Second-order perturbation theory made rigorous: a lower bound on the ¹D energy of Br²⁷⁺

In Br²⁷⁺, N = 8 electrons move around a fixed nucleus of charge Z = 35. In atomic units their nonrelativistic Hamiltonian is H = Σ h_i + Σ 1/r_ij, with h = −½∇² − Z/r and the second sum over the 28 pairs. We bound E, the lowest energy with total spin S = 0, orbital angular momentum L = 2 and even parity, in the continuum and not just in a basis set. H conserves those and the z components of S and L, so we fix them all. States and levels of H always mean those of this sector. Working is shown rounded, but the final bounds have been verified in interval arithmetic from the exact integrals. Bounds on E are rounded outwards, and the windows between them come from the printed numbers. Some other working uses unrounded values, so its last digits may not match, and a number printed as zero may only be small.

Shells and pairs
The levels of h are −Z²/2n², which is −612.5 for the K shell (1s) and −153.125 for the L shell (2s and 2p). Call everything orthogonal to them external, or X. There h ≥ −Z²/18 = −68.1. The lowest occupation of the shells is K²L⁶, with a one-electron energy of −(7/4)Z² = −2143.75. Its only ¹D term comes from the configuration 1s² 2s² 2p⁴. Call it Φ. Here are the hydrogenic pair states ψ, with the mean number of pairs that Φ has in each. The last column is the squared norm of the part of ψ/r₁₂ in which both electrons are external.
pair | number | ⟨r₁₂⟩ | ⟨1/r₁₂⟩ | both external
1s² ¹S | 1 | 0.06250 | 21.88 | 235
1s2s ¹S | 1 | 0.1763 | 8.114 | 44.5
1s2s ³S | 3 | 0.1789 | 6.578 | 1.21
1s2p ¹P° | 2 | 0.1460 | 9.095 | 23.1
1s2p ³P° | 6 | 0.1538 | 7.900 | 5.37
2s² ¹S | 1 | 0.2419 | 5.264 | 10.3
2s2p ¹P° | 2 | 0.1922 | 6.699 | 15.7
2s2p ³P° | 6 | 0.2545 | 4.648 | 1.95
2p² ¹S | 1/3 | 0.1952 | 7.588 | 40.2
2p² ³P | 3 | 0.2062 | 5.742 | 4.42
2p² ¹D | 8/3 | 0.2018 | 6.480 | 15.7
The pairs 2s² ¹S and 2p² ¹S have the same symmetry. The element between them is 0.05393 for r₁₂.

The upper bound
Summed over the pairs, the repulsion is 21.88 + 8.114 + 3·6.578 + 2·9.095 + 6·7.900 + 5.264 + 2·6.699 + 6·4.648 + (1/3)·7.588 + 3·5.742 + (8/3)·6.480 = 198.9, so the hydrogenic state has the energy −1944.8. With Z − q in place of Z in its orbitals, it has −(7/4)(Z² − q²) + 5.683(Z − q). That is least at q = 1.62, and gives E ≤ −1949.4. Hydrogenic orbitals with the separate charges 34.6 for 1s, 33.1 for 2s and 31.7 for 2p, made orthogonal in order of n, give E ≤ −1952.0.

Floors under the other states
Bazley's inequality says that 1/r₁₂ ≥ Π(Π r₁₂ Π)⁻¹Π for any projector Π on pair states. For each pair we may choose Π according to where the other electrons are, since that commutes with everything that acts on the pair. Take Π to project on the KK, KL or LL pair states, whichever makes the number of K electrons 2. The resulting Hamiltonian conserves the occupation of the shells. With two K electrons, each pair within the K and L shells keeps a repulsion of 1/⟨r₁₂⟩. The exception is 2s² ¹S with 2p² ¹S, whose 2 × 2 matrix has to be inverted. That gives them 4.406 and 5.459, with −1.217 between them. All other pairs keep nothing.

In K²L⁵X, the K and L electrons must have spin 1/2. Of such terms, 1s² 2s² 2p³ ²D° keeps the least repulsion, 16.00 + 5.672 + 3·5.590 + (3/2)·6.852 + (9/2)·6.504 + 4.406 + (3/2)·5.203 + (9/2)·3.930 + (3/2)·4.848 + (3/2)·4.955 = 122.6. In the same way, each other occupation that occurs in the sector has a floor under its energy.
occupation | one-electron energy ≥ | lowest term | repulsion kept | floor
K²L⁵X | −2058.7 | 1s² 2s² 2p³ ²D° | 122.6 | −1936.1
K²L⁴X² | −1973.6 | 1s² 2s² 2p² with 1s² 2p⁴ ³P | 91.0 | −1882.6
KL⁶X | −1599.3 | – | 0 | −1599.3
KL⁵X² | −1514.2 | – | 0 | −1514.2
L⁷X | −1139.9 | – | 0 | −1139.9
L⁶X² | −1054.9 | – | 0 | −1054.9
Of the remaining occupations that symmetry doesn't rule out, K²L³X³ has the lowest floor, −1824.2.
Φ itself keeps a repulsion of 159.1, for an energy of −1984.6. So far, then, E ≥ −1984.7.

Treating Φ exactly
We needn't give up any repulsion in Φ. Let μ = ⟨Φ|H|Φ⟩ = −1944.8, and let R = (H − μ)Φ be the residual. Divide the states orthogonal to Φ into parts, such that H is at least the operator that equals μ + g_c on part c, and let w_c be the squared norm of R in that part. For a state aΦ + Σ χ_c, completing the square in each χ_c gives
⟨H − μ + x⟩ ≥ x|a|² + Σ [2 Re(a⟨χ_c|R⟩) + (x + g_c)|χ_c|²] ≥ [x − Σ w_c/(x + g_c)]|a|².
So E ≥ μ − x whenever every x + g_c is positive and x ≥ Σ w_c/(x + g_c). This is the Feshbach–Schur, or Löwdin, bound. Each gap g_c is a floor less μ.

Since Φ is an eigenstate of Σ h_i, R is just the part of (Σ 1/r_ij)Φ that is orthogonal to Φ. Its weight in K²L⁴X² is 10.3 + 2·15.7 + 6·1.95 + (1/3)·40.2 + 3·4.42 + (8/3)·15.7 = 122. Its weight in K²L⁵X can be estimated from the spherical mean Y(r) of the potential that an outer electron feels from the others. The external part of Y times its orbital has a squared norm of ⟨Y²⟩ less the part within K and L, which is 2088 − 1879 = 208 for 2s and 2445 − 2248 = 197 for 2p. That adds up to 1203 over the outer electrons, and with exchange and the other moves it is 1025. Its whole squared norm is the variance σ² = 1632, and the lowest gap is g = 8.8. Temple's inequality would give x = σ²/g = 187. Our inequality with a single part needs x(x + 8.8) = 1632, or x = 36.3. But not all of R lies at the lowest floor. With one part for each occupation, x = 29.2:
part | weight w | gap g | w/(x + g)
K²L⁵X | 1025 | 8.8 | 27.0
K²L⁴X² | 122 | 62.2 | 1.3
KL⁶X | 121 | 345.5 | 0.3
KL⁵X² | 127 | 430.6 | 0.3
L⁷X | 3.12 | 804.9 | 0.0
L⁶X² | 235 | 890.0 | 0.3

Step 1
We can divide a part further by the hydrogenic shell n of its external electrons, counting the continuum as n = ∞. Beyond shell n, each has h ≥ −Z²/2(n + 1)². At each step we try separating the next shell wherever we can, as far as n = 4 for one external electron and n = 3 for two.

Fixing the angular momentum l of a lone external electron fixes the parity of the others and limits their L, which can rule out their lowest term. In each part of K²L⁵X that isn't yet divided by l, we try separating the l with the most weight among those that would raise the floor.

The Hamiltonian H′ behind the floors discards D = H − H′ ≥ 0, whose mean in Φ is Δ = 198.9 − 159.1 = 39.8. With P = |Φ⟩⟨Φ|, our bound amounts to dropping (1 − P)D(1 − P). If we drop (1 − τP)D(1 − τP) instead, R is multiplied by τ, and Φ loses (1 − τ)²Δ. Writing s = Σ w_c/(x + g_c), the condition becomes x ≥ (1 − τ)²Δ + τ²s, which at the best τ is x ≥ sΔ/(s + Δ).

Of the seven divisions that we try, we list the best two.
try | x falls by
separate n = 3 in K²L⁵X | 5.2
separate l = 0 in K²L⁵X | 0.4
use the discarded repulsion | 9.6
So we use the discarded repulsion. Then x = 19.6, with s = 38.5.

Step 2
Of the seven divisions that we try, we list the best three.
try | x falls by
separate n = 3 in K²L⁵X | 2.9
separate l = 0 in K²L⁵X | 0.3
separate n = 3 in K²L⁴X² | 0.1
So we separate n = 3 in K²L⁵X. Then x = 16.7, with:
part | weight w | gap g | w/(x + g)
K²L⁵X with n = 3 for X | 365 | 8.8 | 14.3
K²L⁵X with n ≥ 4 for X | 660 | 38.5 | 12.0

Step 3
The floors don't need any repulsion in Φ. So where Π would put a pair's electron back in the L shell to make K²L⁶, we can instead project on pairs with that electron in shell n = 3. The largest eigenvalue of r₁₂ is under 13.62/Z with a K partner and 16.81/Z with an L partner, so that shell's floor in K²L⁵X rises by 35(2/13.62 + 5/16.81) = 15.5. But Φ then keeps only its KK repulsion, so Δ grows to 182.9.

Of the eight divisions that we try, we list the best three.
try | x falls by
separate l = 0 in K²L⁵X with n = 3 for X | 0.1
separate n = 4 in K²L⁵X | 0.6
separate n = 3 in K²L⁴X² | 0.2
let the n = 3 electron of K²L⁵X feel the repulsion | −3.0
So we separate n = 4 in K²L⁵X. Then x = 16.1, with:
part | weight w | gap g | w/(x + g)
K²L⁵X with n = 4 for X | 101 | 38.5 | 1.8
K²L⁵X with n ≥ 5 for X | 559 | 52.3 | 8.2

Step 4
Of the eight divisions that we try, we list the best three.
try | x falls by
separate l = 0 in K²L⁵X with n = 3 for X | 0.2
separate l = 0 in K²L⁵X with n ≥ 5 for X | 0.0
separate n = 3 in K²L⁴X² | 0.2
let the n = 3 electron of K²L⁵X feel the repulsion | −2.4
We keep a try only if it lowers x by at least 0.2, before rounding. Here none does, so we stop.

The proof
Take x = 16.2. The lowest gap of any state is 8.8, so every x + g_c is positive, and Σ w_c/(x + g_c) = 364.90/24.950 + 100.90/54.725 + 559.01/68.506 + 122.08/78.417 + 121.07/361.74 + 126.65/446.81 + 3.1164/821.11 + 234.69/906.18 = 27.07. With Δ = 39.77, that makes sΔ/(s + Δ) = 16.11 ≤ x. So E ≥ μ − 16.2, with μ ≥ −1944.9.

Result
−1961.1 ≤ E ≤ −1952.0. The window of 9.1 is 4.6% of the hydrogenic state's repulsion, where Bazley's inequality alone left 32.7.